Proving Temple's hypothesis for ¹Σg⁺, ³Σu⁺ and ¹Σu⁺ in Li₂H₂⁶⁺ (line, R = 2 bohr)

Two electrons move in the continuum around fixed nuclei: Li(1), H(1), H(2) and Li(2) lie on a line in that order, with spacing R, where R = 2. In atomic units Ĥ = h₁ + h₂ + 1/r₁₂, with h = −∇²/2 − 3/r_Li(1) − 1/r_H(1) − 1/r_H(2) − 3/r_Li(2). Energies omit the nuclear repulsion, 1/2 + 2·3/2 + 2·3/4 + 9/6 = 6.5. The point group is D∞h, of whose rotations about the z axis only multiples of 45° are used to sort the states. In each of the sectors ¹Σg⁺ (totally symmetric), ³Σu⁺ (transforming like z) and ¹Σu⁺, the levels are E₀ ≤ E₁ ≤ …, with each multiplet counted once. How much repulsion must a bound on E₁ keep for Temple's inequality to bound E₀?

Bounds are rounded outwards (lower ones and ρ down, upper ones up). Gaps and widths come from the printed numbers, and the gaps are rounded up.

For a normalized ψ of K symmetrized correlated Gaussians, λ = ⟨Ĥ⟩ is an upper bound and r = (Ĥ − λ)ψ is the residual. If λ < ρ ≤ E₁, then (Ĥ − E₀)(Ĥ − ρ) ≥ 0, which gives Temple's E₀ ≥ λ − ‖r‖²/(ρ − λ). Even with half its kinetic energy, h is certified to stay above −13.9. So with T the electrons' kinetic energy and any s > 0, Ĥ + c ≥ (T + s)/2 for c = 27.8 + s/2. Dividing the product by Ĥ + c discounts the residual's short wavelengths, and gives the weighted bound E₀ ≥ λ − μ(ρ + c)/(ρ − λ) for a certified μ ≥ 2⟨r|(T + s)⁻¹|r⟩. Both norms are rounded up far enough to cover the rounding of λ.

The states of h below −1.9 are counted by the eigenvalues above 1 of its Birman–Schwinger kernel. Expanding that in 1540 Sturmians, with a bound on the rest, shows that eigenvalue number 14 is at most 0.99, so there are only 13: 4×σg + 3×σu + 2×πu + πg. Gaussian orbitals |i⟩ approximate those, and 3×σg + 3×σu + πg + πu more, marked °, allow for correlation. Bounds on their residuals prove h ≥ Σ eᵢ|i⟩⟨i| − 1.9(1 − P), where P projects on all 23. These are the main ones used below, with their radius about the centre of charge, their mean inverse distance from each kind of centre (which shows where they sit) and their e:

orbital | √⟨r²⟩ | ⟨1/r_Li(1)⟩ | ⟨1/r_H(1)⟩ | e
1σg | 3.03 | 1.58 | 0.38 | −5.761
1σu | 3.03 | 1.58 | 0.38 | −5.761
2σg | 1.60 | 0.40 | 0.89 | −3.229
2σu | 1.97 | 0.47 | 0.81 | −2.948
3σg | 2.4 | 0.50 | 0.58 | −2.198
4σg | 3.9 | 0.46 | 0.30 | −2.115
3σu | 4.0 | 0.47 | 0.29 | −2.105
5σg° | 2.3 | 0.56 | 0.94 | −1.720
4σu° | 2.3 | 0.51 | 1.01 | −1.718
5σu° | 2.7 | 0.88 | 0.55 | −1.087
6σg° | 3.7 | 0.91 | 0.39 | −0.701
6σu° | 3.7 | 1.11 | 0.37 | −0.648

Without repulsion a configuration has its bare energy, the sum of its e. A state with an electron outside P is only known to lie above −5.761 − 1.9 = −7.661, a ceiling on every bound from these orbitals. Bazley's projection restores part of the repulsion: by Cauchy–Schwarz, 1/r₁₂ is at least the operator that is (Q r₁₂ Q)⁻¹ on a set Q of configurations and 0 elsewhere, so that replacement lowers every level. A bound is set either by an eigenvalue of the matrix inside Q or by something left outside. Q starts from the lowest two configurations. Each later step adds the lowest one outside if that holds the bound down, and otherwise the one that gains most at that step. The first few give a certificate: with their bare energies D on a diagonal and a rounded matrix M ≥ Q r₁₂ Q, completing squares in D + M⁻¹ − x leaves as many negative ones as there are eigenvalues below x. That is done with the exact M⁻¹ and shown rounded, without terms under 0.0005, and rounding M and x can leave it a little below the table's row for the same configurations. The conclusions use each table's last row, and not these short certificates. Each table also shows how far below λ the two bounds on E₀ fall with that ρ, rounded up.

¹Σg⁺ has 7·8/2 (σg⊗σg) + 6·7/2 (σu⊗σu) + 3·4/2 (πu⊗πu) + 2·3/2 (πg⊗πg) = 58 configurations. With K = 128 (14 s), λ = −11.34197950, ‖r‖² = 0.381, s = 10, c = 32.8 and μ = 2.47×10⁻⁷.

added to Q | its bare energy | ρ set by | ρ | ρ − λ | Temple gap | weighted gap
nothing |  | (1σu)² | −11.522 | −0.18002050 | no bound | no bound
(1σg)² | −5.761 − 5.761 = −11.522 | Q's matrix | −11.225 | 0.11697950 | 3.26 | 0.00004556
(1σu)² | −5.761 − 5.761 = −11.522 | Q's matrix | −10.155 | 1.18697950 | 0.321 | 0.00000472
1σu 3σu | −5.761 − 2.105 = −7.866 | Q's matrix | −10.149 | 1.19297950 | 0.320 | 0.00000469
1σg 4σg | −5.761 − 2.115 = −7.876 | Q's matrix | −10.131 | 1.21097950 | 0.315 | 0.00000463
1σu 6σu° | −5.761 − 0.648 = −6.409 | Q's matrix | −10.121 | 1.22097950 | 0.313 | 0.00000459
1σg 6σg° | −5.761 − 0.701 = −6.462 | Q's matrix | −10.091 | 1.25097950 | 0.305 | 0.00000449
all 58 |  | Q's matrix | −9.973 | 1.36897950 | 0.279 | 0.00000412

In this order it takes one configuration to lift ρ above λ. For the first three, with x = −10.165:

rows of M | rows of M⁻¹, to four decimals | diagonal of D + M⁻¹ − x
3.37  −2.63  0.02 | 0.7615  0.5957  0.0242 | −0.5955
−2.63  3.37  −0.20 | 0.5957  0.7636  0.0327 | −0.5934
0.02  −0.20  4.30 | 0.0242  0.0327  0.2340 | 2.5330

The quadratic form is about 2.533(v₃ + 0.010v₁ + 0.013v₂)² − 0.596(v₁ − 0.999v₂)² + 0.0013v₂². Outside Q nothing is below 1σg 2σg at −8.990, so E₁ ≥ −10.165, against the table's −10.149.

³Σu⁺ has 7·6 (σg⊗σu) + 3·2 (πu⊗πg) = 48 configurations. With K = 128 (14 s), λ = −11.34197946, ‖r‖² = 0.382, s = 10, c = 32.8 and μ = 3.52×10⁻⁷.

added to Q | its bare energy | ρ set by | ρ | ρ − λ | Temple gap | weighted gap
nothing |  | 1σu 2σg | −8.990 | 2.35197946 | 0.163 | 0.00000357
1σg 1σu | −5.761 − 5.761 = −11.522 | 1σu 2σg | −8.990 | 2.35197946 | 0.163 | 0.00000357
1σu 2σg | −5.761 − 3.229 = −8.990 | 1σg 2σu | −8.709 | 2.63297946 | 0.146 | 0.00000323
1σg 2σu | −5.761 − 2.948 = −8.709 | Q's matrix | −8.682 | 2.65997946 | 0.144 | 0.00000320
2σg 2σu | −3.229 − 2.948 = −6.177 | Q's matrix | −8.681 | 2.66097946 | 0.144 | 0.00000320
2σg 4σu° | −3.229 − 1.718 = −4.947 | Q's matrix | −8.681 | 2.66097946 | 0.144 | 0.00000320
1σu 5σg° | −5.761 − 1.720 = −7.481 | Q's matrix | −8.680 | 2.66197946 | 0.144 | 0.00000319
all 48 |  | Q's matrix | −8.678 | 2.66397946 | 0.144 | 0.00000319

Dropping the repulsion already gives ρ > λ. For the first three, with x = −8.684:

rows of M | rows of M⁻¹, to four decimals | diagonal of D + M⁻¹ − x
6.00  −0.14  0.18 | 0.1670  0.0045  −0.0076 | −2.6710
−0.14  3.22  −1.15 | 0.0045  0.3553  0.1247 | 0.0493
0.18  −1.15  3.27 | −0.0076  0.1247  0.3501 | 0.3251

The quadratic form is about −2.671(v₁ − 0.002v₂ + 0.003v₃)² + 0.325(v₃ + 0.384v₂)² + 0.0015v₂². Outside Q nothing is below 1σu 3σg at −7.959, so E₁ ≥ −8.684, against the table's −8.682.

¹Σu⁺ has 7·6 (σg⊗σu) + 3·2 (πu⊗πg) = 48 configurations. With K = 128 (14 s), λ = −9.7993670, ‖r‖² = 0.422, s = 10, c = 32.8 and μ = 2.04×10⁻⁶.

added to Q | its bare energy | ρ set by | ρ | ρ − λ | Temple gap | weighted gap
nothing |  | 1σu 2σg | −8.990 | 0.8093670 | 0.522 | 0.0000601
1σg 1σu | −5.761 − 5.761 = −11.522 | 1σu 2σg | −8.990 | 0.8093670 | 0.522 | 0.0000601
1σu 2σg | −5.761 − 3.229 = −8.990 | 1σg 2σu | −8.709 | 1.0903670 | 0.388 | 0.0000451
1σg 2σu | −5.761 − 2.948 = −8.709 | Q's matrix | −8.680 | 1.1193670 | 0.377 | 0.0000440
1σu 5σg° | −5.761 − 1.720 = −7.481 | Q's matrix | −8.679 | 1.1203670 | 0.377 | 0.0000440
1σg 5σu° | −5.761 − 1.087 = −6.848 | Q's matrix | −8.678 | 1.1213670 | 0.377 | 0.0000439
2σg 2σu | −3.229 − 2.948 = −6.177 | Q's matrix | −8.678 | 1.1213670 | 0.377 | 0.0000439
all 48 |  | Q's matrix | −8.675 | 1.1243670 | 0.376 | 0.0000438

Dropping the repulsion already gives ρ > λ. For the first three, with x = −8.68:

rows of M | rows of M⁻¹, to four decimals | diagonal of D + M⁻¹ − x
0.733  −0.082  −0.100 | 1.3796  0.0589  0.0641 | −1.4624
−0.082  3.191  −1.169 | 0.0589  0.3639  0.1336 | 0.0539
−0.100  −1.169  3.227 | 0.0641  0.1336  0.3603 | 0.3313

The quadratic form is about −1.462(v₁ − 0.040v₂ − 0.044v₃)² + 0.334(v₃ + 0.408v₂)² + 0.0007v₂². Outside Q nothing is below 1σu 3σg at −7.959, so E₁ ≥ −8.68.

Below, E₀ is enclosed by λ and the smallest gap. Separate Ritz calculations bound E₁ from above. The width of E₀'s enclosure is given relative to the ionization energy (the ion's ground energy, from a separate trial function, less this level's upper bound: −5.755 + 11.341 = 5.586 for ¹Σg⁺, −5.755 + 11.341 = 5.586 for ³Σu⁺, −5.755 + 9.799 = 4.044 for ¹Σu⁺).

sector | leading configurations of E₀ → E₁ (uncertified) | E₀ | width | E₁ | E₁ − E₀
¹Σg⁺ | (1σg)² (50%) → (1σu)² (48%) | [−11.34198362, −11.34197950] | 0.000074% | [−9.973, −9.783] | [1.368, 1.559]
³Σu⁺ | 1σg 1σu (over 99%) → 1σu 2σg (86%) | [−11.34198265, −11.34197946] | 0.000057% | [−8.678, −8.669] | [2.663, 2.673]
¹Σu⁺ | 1σg 1σu (96%) → 1σu 2σg (83%) | [−9.7994108, −9.7993670] | 0.0011% | [−8.675, −8.665] | [1.124, 1.135]

The second Ritz value of ψ's Gaussians, −8.643 in ¹Σg⁺, −8.632 in ³Σu⁺ and −8.609 in ¹Σu⁺, is above E₁ and would be a false ρ. The lowest triplet is ³Σu⁺, as the same methods give ³Σg⁺ ≥ −8.678, ³Πu ≥ −7.947, ³Πg ≥ −7.946 and at least −7.661 in every other sector.